Which orbitals need the T2′ condition

Example 1: AsBr at 2.70 Å (triplet), in 6-31G

AsBr, with its nuclei 2.70 Å apart along z. We keep 12 electrons in 26 localized ROHF/6-31G orbitals of the triplet, and freeze 56 core electrons. Filled in Hartree–Fock: 1 = s(As), 2 = σ(As–Br), 3 = s(Br), 4 = px(Br), 5 = py(Br). Half filled: 6 = px(As), 7 = py(As). Empty: 8 = σ*(As–Br). Outer (empty, and beyond the valence shells): 9–17 = s, px, py, pz, dxy, dyz, dz², dxz, dx²−y² on As; 18–26 = s, px, py, pz, dxy, dyz, dz², dxz, dx²−y² on Br.

H is the Hamiltonian in these orbitals, defined by its integrals rounded to doubles, and E₀ is its lowest triplet energy, in this finite basis and not the continuum. Energies are in millihartree, measured from the Hartree–Fock energy, rounded to −4805.90423 hartree. Hartree–Fock means the solution that our iterations reach, which need not be the lowest. Bounds are proved, rounding errors included, and other numbers are only computed. The bounds are rounded outwards, and the windows between them come from the printed numbers, as do percentages. A solve can stop short of its optimum, usually by under 0.1 millihartree, so two solves of the same program can differ slightly.

A lower bound L comes from a semidefinite program that writes H − L as a sum of squares, plus terms that vanish at this electron number and spin. The P, Q and G conditions supply the squares O†O in which O is a sum of terms a_p a_q (P), of terms a†_p a†_q (Q), or of terms a†_p a_q and a constant (G). The T2′ condition supplies (C + u)†(C + u) + (C + v)(C + v)†, whose three-body parts cancel. Here C is a sum of cubic terms a†_p a_q a_r, and u and v are sums of single annihilators. We take the state with S_z = S, and use the terms of T2′ that change S_z by ½. The dual program minimizes the energy over one- and two-electron density matrices that give the vanishing terms a zero mean and no allowed square a negative one. No real state need have these relaxed density matrices. A square's mean is a quadratic form in its coefficients, so each condition says that this form's matrix has no negative eigenvalue. To write it, we normal-order the terms with respect to Hartree–Fock, and count distinct products of spin-orbital operators as orthonormal.

An upper bound comes from a trial state, for which we try two or more choices of orbitals and starting point, suggested by a rough solve with T2′, and keep the most promising. Apart from the bound, we compute the state's second-order perturbation correction, from a random sample of its terms if there are too many to sum.

A selected-CI trial state of about 1 million determinants in localized orbitals gives E₀ ≤ −88.9, and second-order perturbation theory would lower its energy by 0.03. P, Q and G give E₀ ≥ −108.1, so the window between the bounds is 19.2 wide.

The whole T2′ matrix has rows for 26³ = 17576 index triples pqr. It gives E₀ ≥ −89.6, a window of 0.7. To see which orbitals it needs, we now allow only the triples with at least two indices in a set A, and let u and v range over all orbitals. Each round tries adding each group of orbitals to A, and also loosening the rule so that a triple needs one index fewer in A, and keeps the change that gains most per new triple. Where two tries are the same up to symmetry, we may solve just one. We stop once we have 94% of the whole matrix's gain or 70% of its triples, or when only one group is left. A group's change in occupation is the sum of |occupation − Hartree–Fock occupation| over its orbitals.
group | orbitals | change in occupation in the trial state | in the relaxed density matrices of P, Q and G
s(As) | 1 | 0.025 | 0.031
σ(As–Br) | 2, 8 | 0.199 | 0.227
s(Br) | 3 | 0.015 | 0.017
px(Br) | 4 | 0.020 | 0.036
py(Br) | 5 | 0.020 | 0.036
px(As) | 6 | 0.004 | 0.006
py(As) | 7 | 0.004 | 0.006
outer s(As) | 9 | 0.006 | 0.010
outer p(As) | 10–12 | 0.015 | 0.023
outer d(As) | 13–17 | 0.001 | 0.001
outer s(Br) | 18 | 0.008 | 0.012
outer p(Br) | 19–21 | 0.027 | 0.036
outer d(Br) | 22–26 | 0.001 | 0.002

Before trying a change, we find the lowest and the fifth-lowest eigenvalue of the enlarged T2′ matrix at the present relaxed density matrices, in thousandths. A negative eigenvalue is a violation, and any above −0.05 is shown as 0. We also find the excess pair energy: how much lower the relaxed density matrices put the mean of H's double excitations ij → ab, from occupied to empty orbitals, than the trial state does. It counts the excitations whose four indices would contain an allowed triple for the first time. We leave it out where it is negligible for every change, and altogether if the relaxed one-electron density matrix, with either none or all of the triples, is far from the trial state's.

Round 1, with A empty.
change | new triples | lowest eigenvalue | fifth | excess pair energy
s(As) | 76 | 0 | 0 | 1.7
σ(As–Br) | 296 | −2.0 | −0.5 | 3.6
s(Br) | 76 | 0 | 0 | 1.8
px(Br) | 76 | 0 | 0 | 0.9
py(Br) | 76 | 0 | 0 | 0.9
px(As) | 76 | 0 | 0 | 0.1
py(As) | 76 | 0 | 0 | 0.1
outer s(As) | 76 | 0 | 0 | 0.1
outer p(As) | 648 | 0 | 0 | 0.8
outer d(As) | 1700 | 0 | 0 | 0.5
outer s(Br) | 76 | 0 | 0 | 0.6
outer p(Br) | 648 | −0.8 | 0 | 1.9
outer d(Br) | 1700 | −0.1 | −0.1 | 1.5
Gains (here and below, from the unrounded bounds), largest first: outer d(Br) 0.18, σ(As–Br) 0.04, s(As) 0.00, s(Br) 0.00, px(Br) 0.00, py(Br) 0.00, px(As) 0.00, py(As) 0.00, outer s(As) 0.00, outer p(As) 0.00, outer d(As) 0.00, outer s(Br) 0.00, outer p(Br) 0.00.
We add σ(As–Br), which allows 2³ + 3·2²·24 = 296 triples and gives E₀ ≥ −108.1, a window of 19.2.

Round 2, with A = {2, 8}.
change | new triples | lowest eigenvalue | fifth | excess pair energy
s(As) | 352 | −4.3 | −3.7 | 1.6
s(Br) | 352 | −2.0 | −1.5 | 2.4
px(Br) | 352 | −2.8 | −1.5 | 1.4
py(Br) | 352 | −2.8 | −1.5 | 1.4
px(As) | 352 | −2.5 | −2.1 | 0.4
py(As) | 352 | −2.5 | −2.1 | 0.4
outer s(As) | 352 | −1.4 | −0.8 | 0.6
outer p(As) | 1404 | −4.1 | −2.1 | 1.7
outer d(As) | 2840 | −0.2 | −0.2 | 0.4
outer s(Br) | 352 | −1.5 | −0.9 | 1.3
outer p(Br) | 1404 | −4.4 | −2.7 | 3.3
outer d(Br) | 2840 | −0.3 | −0.1 | 1.5
looser rule | 3456 | −12.4 | −9.3 | 3.5
Gains, largest first: looser rule 6.0, outer p(Br) 1.4, s(As) 0.93, outer p(As) 0.69, s(Br) 0.39, outer s(Br) 0.18, px(As) 0.15, py(As) 0.15, px(Br) 0.13, py(Br) 0.13, outer s(As) 0.13, outer d(As) 0.03, outer d(Br) 0.02.
We add s(As), which allows 3³ + 3·3²·23 = 648 triples and gives E₀ ≥ −107.2, a window of 18.3.

Round 3, with A = {1, 2, 8}.
change | new triples | lowest eigenvalue | fifth | excess pair energy
s(Br) | 472 | −1.6 | −1.6 | 2.4
px(Br) | 472 | −2.2 | −1.8 | 1.4
py(Br) | 472 | −2.2 | −1.8 | 1.4
px(As) | 472 | −3.0 | −2.3 | 0.8
py(As) | 472 | −3.0 | −2.3 | 0.8
outer s(As) | 472 | −2.7 | −1.5 | 1.1
outer p(As) | 1728 | −3.4 | −2.9 | 1.9
outer d(As) | 3320 | −0.4 | −0.3 | 0.3
outer s(Br) | 472 | −1.6 | −1.3 | 1.2
outer p(Br) | 1728 | −4.1 | −3.2 | 3.0
outer d(Br) | 3320 | −0.3 | −0.2 | 1.5
looser rule | 4761 | −12.6 | −9.7 | 3.6
Gains, largest first: looser rule 8.6, outer p(Br) 2.1, outer p(As) 1.9, outer s(As) 0.83, px(As) 0.78, py(As) 0.78, s(Br) 0.69, outer s(Br) 0.51, px(Br) 0.48, py(Br) 0.48, outer d(As) 0.40, outer d(Br) 0.35.
We loosen the rule to at least one index in A, which allows 26³ − 23³ = 5409 triples and gives E₀ ≥ −98.6, a window of 9.7.

Round 4, with A = {1, 2, 8}.
change | new triples | lowest eigenvalue | fifth | excess pair energy
s(Br) | 1519 | −2.8 | −1.6 | 2.7
px(Br) | 1519 | −1.9 | −1.5 | 1.8
py(Br) | 1519 | −1.9 | −1.5 | 1.8
px(As) | 1519 | −1.8 | −1.1 | 0.5
py(As) | 1519 | −1.7 | −1.1 | 0.5
outer s(As) | 1519 | −1.1 | −0.6 | 0.3
outer p(As) | 4167 | −1.3 | −0.9 | 0.5
outer d(As) | 6335 | −0.3 | −0.1 | 0.2
outer s(Br) | 1519 | −2.9 | −1.1 | 1.6
outer p(Br) | 4167 | −3.1 | −1.8 | 2.7
outer d(Br) | 6335 | −0.5 | −0.3 | 1.5
Gains, largest first: outer p(Br) 3.8, s(Br) 2.5, px(Br) 2.0, py(Br) 2.0, outer s(Br) 1.8, outer d(Br) 1.8, outer p(As) 1.6, px(As) 1.4, py(As) 1.4, outer s(As) 0.89, outer d(As) 0.64.
We add s(Br), which allows 26³ − 22³ = 6928 triples and gives E₀ ≥ −96.1, a window of 7.2.

Round 5, with A = {1–3, 8}.
change | new triples | lowest eigenvalue | fifth | excess pair energy
px(Br) | 1387 | −1.4 | −1.0 | 1.3
py(Br) | 1387 | −1.4 | −1.0 | 1.3
px(As) | 1387 | −1.4 | −0.9 | 0.5
py(As) | 1387 | −1.3 | −0.9 | 0.5
outer s(As) | 1387 | −1.0 | −0.6 | 0.3
outer p(As) | 3789 | −1.2 | −0.7 | 0.4
outer d(As) | 5735 | −0.3 | −0.2 | 0.2
outer s(Br) | 1387 | −2.2 | −1.0 | 0.7
outer p(Br) | 3789 | −1.7 | −1.5 | 0.6
outer d(Br) | 5735 | −0.2 | −0.2 | 0.7
Gains, largest first: outer p(Br) 2.9, px(Br) 2.3, py(Br) 2.3, outer d(Br) 1.8, outer s(Br) 1.6, outer p(As) 1.4, px(As) 1.2, py(As) 1.2, outer s(As) 0.83, outer d(As) 0.59.
We add px(Br), which allows 26³ − 21³ = 8315 triples and gives E₀ ≥ −93.7, a window of 4.8.

Round 6, with A = {1–4, 8}.
change | new triples | lowest eigenvalue | fifth | excess pair energy
py(Br) | 1261 | −1.7 | −1.1 | 1.2
px(As) | 1261 | −1.1 | −0.7 | 0.4
py(As) | 1261 | −1.3 | −1.0 | 0.5
outer s(As) | 1261 | −0.9 | −0.5 | 0.2
outer p(As) | 3429 | −1.1 | −0.7 | 0.3
outer d(As) | 5165 | −0.2 | −0.1 | 0.2
outer s(Br) | 1261 | −1.2 | −0.6 | 0.4
outer p(Br) | 3429 | −1.4 | −0.7 | 0.3
outer d(Br) | 5165 | −0.2 | −0.1 | 0.4
Gains, largest first: py(Br) 2.7, outer p(Br) 1.7, py(As) 1.3, outer p(As) 1.1, outer s(Br) 1.0, outer d(Br) 0.95, px(As) 0.91, outer s(As) 0.64, outer d(As) 0.51.
We add py(Br), which allows 26³ − 20³ = 9576 triples and gives E₀ ≥ −91.0, a window of 2.1.

Round 7, with A = {1–5, 8}.
change | new triples | lowest eigenvalue | fifth | excess pair energy
px(As) | 1141 | −0.9 | −0.5 | 0.4
py(As) | 1141 | −0.9 | −0.5 | 0.4
outer s(As) | 1141 | −0.6 | −0.3 | 0.0
outer p(As) | 3087 | −0.9 | −0.6 | 0.2
outer d(As) | 4625 | −0.2 | −0.1 | 0.1
outer s(Br) | 1141 | −0.2 | −0.1 | 0.0
outer p(Br) | 3087 | −0.5 | −0.4 | 0.0
outer d(Br) | 4625 | −0.1 | −0.1 | 0.0
Gains, largest first: px(As) 0.82, py(As) 0.82, outer p(As) 0.80, outer s(As) 0.38, outer d(As) 0.38, outer p(Br) 0.37, outer s(Br) 0.14, outer d(Br) 0.10.
We add px(As), which allows 26³ − 19³ = 10717 triples and gives E₀ ≥ −90.2, a window of 1.3.

So 61% of the triples gain 17.9 of the possible 18.5, or 97%.

Example 2: CrF at 1.57 Å (sextet), in 6-31G

The definitions and methods carry over from above, with every symbol now referring to this example.

CrF, with its nuclei 1.57 Å apart along z. We keep 13 electrons in 26 localized ROHF/6-31G orbitals of the sextet, and freeze 20 core electrons. Filled in Hartree–Fock: 1 = σ(Cr–F), 2 = sp(F), 3 = px(F), 4 = py(F). Half filled: 5 = s(Cr), 6 = dyz(Cr), 7 = dxz(Cr), 8 = dxy(Cr), 9 = dx²−y²(Cr). Empty: 10 = dz²(Cr). Outer (empty, and beyond the valence shells): 11–22 = s, px, py, pz, px′, py′, pz′, dxy, dyz, dz², dxz, dx²−y² on Cr; 23–26 = s, px, py, pz on F.

H is the Hamiltonian in these orbitals, defined by its integrals rounded to doubles, and E₀ is its lowest sextet energy, in this finite basis and not the continuum. Energies are in millihartree, measured from the Hartree–Fock energy, rounded to −1142.64663 hartree.

A selected-CI trial state of about 2 million determinants in natural orbitals gives E₀ ≤ −176.4, and second-order perturbation theory would lower its energy by 0.11. P, Q and G give E₀ ≥ −205.5, so the window between the bounds is 29.1 wide.

The whole T2′ matrix has rows for 26³ = 17576 index triples pqr. It gives E₀ ≥ −177.6, a window of 1.2. To see which orbitals it needs, we now allow only the triples with at least one index in a set A, and let u and v range over all orbitals. Each round tries adding each group of orbitals to A, and keeps the change that gains most per new triple.
group | orbitals | change in occupation in the trial state | in the relaxed density matrices of P, Q and G
σ(Cr–F) | 1 | 0.027 | 0.034
sp(F) | 2 | 0.020 | 0.027
px(F) | 3 | 0.026 | 0.038
py(F) | 4 | 0.026 | 0.038
s(Cr) | 5 | 0.024 | 0.036
dyz(Cr) | 6 | 0.007 | 0.026
dxz(Cr) | 7 | 0.007 | 0.026
dxy(Cr) | 8 | 0.005 | 0.009
dx²−y²(Cr) | 9 | 0.005 | 0.009
dz²(Cr) | 10 | 0.039 | 0.083
outer(Cr) | 11–22 | 0.059 | 0.101
outer(F) | 23–26 | 0.050 | 0.060

Round 1, with A empty.
change | new triples | lowest eigenvalue | fifth | excess pair energy
σ(Cr–F) | 1951 | −3.5 | −1.9 | 6.8
sp(F) | 1951 | −3.1 | −1.9 | 6.0
px(F) | 1951 | −3.1 | −2.0 | 6.5
py(F) | 1951 | −3.1 | −2.0 | 6.5
s(Cr) | 1951 | −1.2 | −0.6 | 2.4
dyz(Cr) | 1951 | −1.7 | −1.2 | 2.1
dxz(Cr) | 1951 | −1.7 | −1.2 | 2.1
dxy(Cr) | 1951 | −1.5 | −0.7 | 1.9
dx²−y²(Cr) | 1951 | −1.5 | −0.7 | 1.9
dz²(Cr) | 1951 | −2.8 | −1.9 | 3.9
outer(Cr) | 14832 | −10.6 | −5.0 | 9.8
outer(F) | 6928 | −5.5 | −4.6 | 14.4
Gains (here and below, from the unrounded bounds), largest first: outer(F) 11.3, outer(Cr) 9.0, σ(Cr–F) 1.8, sp(F) 1.8, px(F) 1.2, py(F) 1.2, dz²(Cr) 1.0, dyz(Cr) 0.46, dxz(Cr) 0.45, dxy(Cr) 0.18, dx²−y²(Cr) 0.18, s(Cr) 0.00.
We add outer(F), which allows 26³ − 22³ = 6928 triples and gives E₀ ≥ −194.2, a window of 17.8.

Round 2, with A = {23–26}.
change | new triples | lowest eigenvalue | fifth | excess pair energy
σ(Cr–F) | 1387 | −3.5 | −1.7 | 2.4
sp(F) | 1387 | −2.2 | −1.5 | 1.1
px(F) | 1387 | −3.0 | −1.6 | 1.3
py(F) | 1387 | −3.0 | −1.6 | 1.3
s(Cr) | 1387 | −2.3 | −1.4 | 1.8
dyz(Cr) | 1387 | −2.4 | −1.2 | 1.5
dxz(Cr) | 1387 | −2.3 | −1.2 | 1.5
dxy(Cr) | 1387 | −1.1 | −0.8 | 1.6
dx²−y²(Cr) | 1387 | −1.1 | −0.8 | 1.6
dz²(Cr) | 1387 | −3.9 | −1.9 | 2.7
outer(Cr) | 9648 | −8.6 | −4.5 | 6.8
Gains, largest first: outer(Cr) 10.5, σ(Cr–F) 4.6, dz²(Cr) 4.3, sp(F) 3.4, px(F) 3.3, py(F) 3.3, s(Cr) 2.3, dyz(Cr) 2.3, dxz(Cr) 2.3, dxy(Cr) 0.94, dx²−y²(Cr) 0.94.
We add σ(Cr–F), which allows 26³ − 21³ = 8315 triples and gives E₀ ≥ −189.6, a window of 13.2.

Round 3, with A = {1, 23–26}.
change | new triples | lowest eigenvalue | fifth | excess pair energy
sp(F) | 1261 | −1.1 | −0.6 | 0.9
px(F) | 1261 | −1.8 | −1.0 | 1.0
py(F) | 1261 | −1.8 | −1.0 | 1.0
s(Cr) | 1261 | −2.2 | −1.2 | 1.2
dyz(Cr) | 1261 | −1.7 | −1.2 | 1.3
dxz(Cr) | 1261 | −1.7 | −1.2 | 1.3
dxy(Cr) | 1261 | −1.3 | −0.8 | 1.5
dx²−y²(Cr) | 1261 | −1.3 | −0.8 | 1.5
dz²(Cr) | 1261 | −2.6 | −1.2 | 0.9
outer(Cr) | 8532 | −6.8 | −3.4 | 4.8
Gains, largest first: outer(Cr) 9.0, dz²(Cr) 3.1, px(F) 2.4, py(F) 2.4, dyz(Cr) 2.2, dxz(Cr) 2.2, s(Cr) 2.1, sp(F) 1.7, dxy(Cr) 1.0, dx²−y²(Cr) 1.0.
We add dz²(Cr), which allows 26³ − 20³ = 9576 triples and gives E₀ ≥ −186.5, a window of 10.1.

Round 4, with A = {1, 10, 23–26}.
change | new triples | lowest eigenvalue | fifth | excess pair energy
sp(F) | 1141 | −1.0 | −0.5 | 0.3
px(F) | 1141 | −1.2 | −0.9 | 0.8
py(F) | 1141 | −1.2 | −0.9 | 0.8
s(Cr) | 1141 | −2.0 | −1.0 | 0.9
dyz(Cr) | 1141 | −1.5 | −1.2 | 1.1
dxz(Cr) | 1141 | −1.5 | −1.2 | 1.1
dxy(Cr) | 1141 | −1.2 | −0.8 | 1.3
dx²−y²(Cr) | 1141 | −1.2 | −0.8 | 1.3
outer(Cr) | 7488 | −5.5 | −3.1 | 3.9
Gains, largest first: outer(Cr) 7.3, dyz(Cr) 1.9, px(F) 1.9, py(F) 1.9, dxz(Cr) 1.9, s(Cr) 1.7, sp(F) 1.4, dxy(Cr) 1.1, dx²−y²(Cr) 1.1.
We add dyz(Cr), which allows 26³ − 19³ = 10717 triples and gives E₀ ≥ −184.5, a window of 8.1.

Round 5, with A = {1, 6, 10, 23–26}.
change | new triples | lowest eigenvalue | fifth | excess pair energy
sp(F) | 1027 | −0.9 | −0.4 | 0.2
px(F) | 1027 | −1.3 | −0.8 | 0.8
py(F) | 1027 | −1.1 | −0.7 | 0.7
s(Cr) | 1027 | −1.8 | −1.2 | 0.8
dxz(Cr) | 1027 | −1.4 | −0.8 | 0.7
dxy(Cr) | 1027 | −1.1 | −0.7 | 1.1
dx²−y²(Cr) | 1027 | −1.0 | −0.8 | 1.1
outer(Cr) | 6516 | −4.3 | −2.5 | 2.8
Gains, largest first: outer(Cr) 5.9, dxz(Cr) 1.9, px(F) 1.9, s(Cr) 1.6, py(F) 1.5, dxy(Cr) 1.2, sp(F) 1.1, dx²−y²(Cr) 1.1.
We add dxz(Cr), which allows 26³ − 18³ = 11744 triples and gives E₀ ≥ −182.6, a window of 6.2.

Round 6, with A = {1, 6, 7, 10, 23–26}.
change | new triples | lowest eigenvalue | fifth | excess pair energy
sp(F) | 919 | −0.8 | −0.4 | 0.2
px(F) | 919 | −1.1 | −0.7 | 0.7
py(F) | 919 | −1.1 | −0.7 | 0.7
s(Cr) | 919 | −1.3 | −1.0 | 0.7
dxy(Cr) | 919 | −0.9 | −0.8 | 0.8
dx²−y²(Cr) | 919 | −0.9 | −0.8 | 0.8
outer(Cr) | 5616 | −3.1 | −2.3 | 2.1
Gains, largest first: outer(Cr) 4.5, px(F) 1.4, py(F) 1.4, s(Cr) 1.3, dxy(Cr) 1.3, dx²−y²(Cr) 1.3, sp(F) 0.90.
We add px(F), which allows 26³ − 17³ = 12663 triples and gives E₀ ≥ −181.2, a window of 4.8.

So 72% of the triples gain 24.3 of the possible 27.9, or 87%.

Example 3: AlP at 3.35 Å (triplet), in 6-31G

The definitions and methods carry over from above, with every symbol now referring to this example.

AlP, with its nuclei 3.35 Å apart along z. We keep 8 electrons in 16 localized ROHF/6-31G orbitals of the triplet, and freeze 20 core electrons. Filled in Hartree–Fock: 1 = s(Al), 2 = s(P), 3 = px(P). Half filled: 4 = σ(Al–P), 5 = py(P). Empty: 6 = px(Al), 7 = py(Al), 8 = σ*(Al–P). Outer (empty, and beyond the valence shells): 9–12 = s, px, py, pz on Al; 13–16 = s, px, py, pz on P.

H is the Hamiltonian in these orbitals, defined by its integrals rounded to doubles, and E₀ is its lowest triplet energy, in this finite basis and not the continuum. Energies are in millihartree, measured from the Hartree–Fock energy, rounded to −582.49589 hartree.

A selected-CI trial state of about 100,000 determinants in localized orbitals gives E₀ ≤ −119.0, and second-order perturbation theory would lower its energy by less than 0.01. P, Q and G give E₀ ≥ −141.5, so the window between the bounds is 22.5 wide.

The whole T2′ matrix has rows for 16³ = 4096 index triples pqr. It gives E₀ ≥ −120.1, a window of 1.1. To see which orbitals it needs, we now allow only the triples with at least two indices in a set A, and let u and v range over all orbitals. Each round tries adding each group of orbitals to A, and also loosening the rule so that a triple needs one index fewer in A, and keeps the change that gains most per new triple.
group | orbitals | change in occupation in the trial state | in the relaxed density matrices of P, Q and G
s(Al) | 1 | 0.101 | 0.158
filled(P) | 2, 3 | 1.060 | 1.001
σ(Al–P) | 4, 8 | 1.001 | 0.777
py(P) | 5 | 0.008 | 0.037
empty(Al) | 6, 7 | 0.115 | 0.275
outer s(Al) | 9 | 0.008 | 0.009
outer p(Al) | 10–12 | 0.013 | 0.015
outer s(P) | 13 | 0.010 | 0.015
outer p(P) | 14–16 | 0.022 | 0.031

Round 1, with A empty.
change | new triples | lowest eigenvalue | fifth | excess pair energy
s(Al) | 46 | −12.2 | −3.9 | 6.2
filled(P) | 176 | −3.7 | −1.3 | 3.5
σ(Al–P) | 176 | −12.6 | −6.3 | 3.0
py(P) | 46 | −5.1 | 0 | 0.4
empty(Al) | 176 | 0 | 0 | 4.3
outer s(Al) | 46 | 0 | 0 | 0.0
outer p(Al) | 378 | 0 | 0 | 0.1
outer s(P) | 46 | 0 | 0 | 0.0
outer p(P) | 378 | −0.5 | 0 | 2.4
Gains (here and below, from the unrounded bounds), largest first: s(Al) 0.51, σ(Al–P) 0.25, filled(P) 0.14, py(P) 0.01, outer p(P) 0.01, empty(Al) 0.00, outer s(Al) 0.00, outer p(Al) 0.00, outer s(P) 0.00.
We add s(Al), which allows 1³ + 3·1²·15 = 46 triples and gives E₀ ≥ −141.0, a window of 22.0.

Round 2, with A = {1}.
change | new triples | lowest eigenvalue | fifth | excess pair energy
filled(P) | 332 | −7.6 | −5.3 | 3.8
σ(Al–P) | 332 | −17.6 | −11.2 | 0.4
py(P) | 130 | −6.8 | −3.0 | 0.5
empty(Al) | 332 | −6.3 | −5.5 | 1.6
outer s(Al) | 130 | −2.6 | −0.9 | 0.5
outer p(Al) | 594 | −2.3 | −0.1 | 0.3
outer s(P) | 130 | −2.0 | −1.1 | 0.4
outer p(P) | 594 | −2.7 | −1.1 | 2.6
looser rule | 675 | −45.0 | −12.2 | 1.1
Gains, largest first: looser rule 5.9, σ(Al–P) 2.0, filled(P) 0.75, empty(Al) 0.66, outer s(Al) 0.29, outer p(P) 0.19, py(P) 0.18, outer p(Al) 0.18, outer s(P) 0.16.
We loosen the rule to at least one index in A, which allows 16³ − 15³ = 721 triples and gives E₀ ≥ −135.1, a window of 16.1.

Round 3, with A = {1}.
change | new triples | lowest eigenvalue | fifth | excess pair energy
filled(P) | 1178 | −16.2 | −9.4 | 7.2
σ(Al–P) | 1178 | −25.9 | −14.7 | 1.6
py(P) | 631 | −9.2 | −6.7 | 3.6
empty(Al) | 1178 | −7.9 | −5.3 | 3.1
outer s(Al) | 631 | −2.5 | −1.2 | 0.1
outer p(Al) | 1647 | −1.9 | −1.2 | 0.3
outer s(P) | 631 | −3.5 | −2.0 | 2.0
outer p(P) | 1647 | −9.2 | −3.3 | 6.0
Gains, largest first: σ(Al–P) 7.9, filled(P) 6.9, outer p(P) 3.9, py(P) 2.4, empty(Al) 2.1, outer p(Al) 1.3, outer s(P) 1.3, outer s(Al) 1.0.
We add σ(Al–P), which allows 16³ − 13³ = 1899 triples and gives E₀ ≥ −127.2, a window of 8.2.

Round 4, with A = {1, 4, 8}.
change | new triples | lowest eigenvalue | fifth | excess pair energy
filled(P) | 866 | −10.4 | −4.9 | 4.1
py(P) | 469 | −5.3 | −2.8 | 2.1
empty(Al) | 866 | −4.6 | −2.5 | 1.2
outer s(Al) | 469 | −0.8 | −0.5 | 0.1
outer p(Al) | 1197 | −1.0 | −0.6 | 0.2
outer s(P) | 469 | −3.6 | −1.3 | 1.4
outer p(P) | 1197 | −8.2 | −2.7 | 3.5
Gains, largest first: filled(P) 5.9, outer p(P) 3.9, py(P) 2.1, outer s(P) 1.7, empty(Al) 1.5, outer p(Al) 0.70, outer s(Al) 0.40.
We add filled(P), which allows 16³ − 11³ = 2765 triples and gives E₀ ≥ −121.3, a window of 2.3.

So 68% of the triples gain 20.2 of the possible 21.4, or 94%.